Temple and Schur bounds for V₄ as a square

All 4 sites are V⁴⁺ (s = 1/2). H = Σ J Sᵢ·Sⱼ over 4 bonds (model values, cm⁻¹):
J = 120 on 2–3
J = 100 on 1–2, 1–4, 3–4
Bound E(S), the lowest energy of total spin S, and find the ground state's spin.

Bounds are rounded outwards (lower ones down, upper ones up), and the terms of Schur's sum are rounded up. Errors and differences come from the printed numbers.

With S(…) summing spins, H is H₀ = 100 S(1,3)·S(2,4) plus V = 20 S₂·S₃. If S(1,3) and S(2,4) have spins a and b, H₀ has Kambe's levels ε = −50 a(a+1) − 50 b(b+1) + 50 S(S+1). Also 20 S₂·S₃ ≥ −20×(1/2)×(1/2 + 1) = −15.

By Weyl, a sector's nth level is at least its nth ε − 15; ρ is this bound for n = 2. Its first Kambe state has ⟨H⟩ = η ≥ E, where each bond of V adds J × projection factors × the dot product of the groups it joins. V's squared elements w to other states follow from 6j symbols, and only nonzero ones are listed. Temple gives E ≥ η − Σw/(ρ − η) if η < ρ. The Schur complement gives E ≥ L if L < ρ and Σ w/(ε − 15 − L) ≤ η − L.

S = 1, 3 multiplets: (a, b) = (1, 1) at ε = −100, (0, 1) at 0, (1, 0) at 0.
  η = −100 + 20×(1/2)×(1/2)×(−1) = −105, and ρ = −15.
  To (0, 1) at 0: w = 20²×1/8 = 50
  To (1, 0) at 0: w = 20²×1/8 = 50
  Temple: E ≥ −105 − 100/90 ≥ −106.112.
  Schur: L = −106.098 works, as 50/91.098 + 50/91.098 ≤ 0.54886 + 0.54886 = 1.09772 ≤ 1.098.

S = 0, 2 multiplets: (a, b) = (1, 1) at ε = −200, (0, 0) at 0.
  η = −200 + 20×(1/2)×(1/2)×(−2) = −210, and ρ = −15.
  To (0, 0) at 0: w = 20²×3/16 = 75
  Temple: E ≥ −210 − 75/195 ≥ −210.385.
  Schur: L = −210.384 works, as 75/195.384 ≤ 0.3839 ≤ 0.384.

Diagonalization certifies −105.9902 ≤ E(1) ≤ −105.9901. Errors from that upper end, relative to η − E ≈ −105 + 105.9901 = 0.9901, with Schur and Ritz keeping the lowest Kambe states exactly:
  Weyl: ≥ −115 (910%)
  Temple: ≥ −106.112 (12%)
  1 state: ≥ −106.098 (11%), ≤ −105 (100%)
Second-order perturbation theory, −105 − 50/100 − 50/100 ≈ −106.0000, is too low by 1.0% of η − E.

For other spins Weyl gives E(2) ≥ 85 from (1, 1). So S = 0 is lowest, by between −105.9902 + 210 = 104.0098 and −105.9901 + 210.384 = 104.3939 cm⁻¹.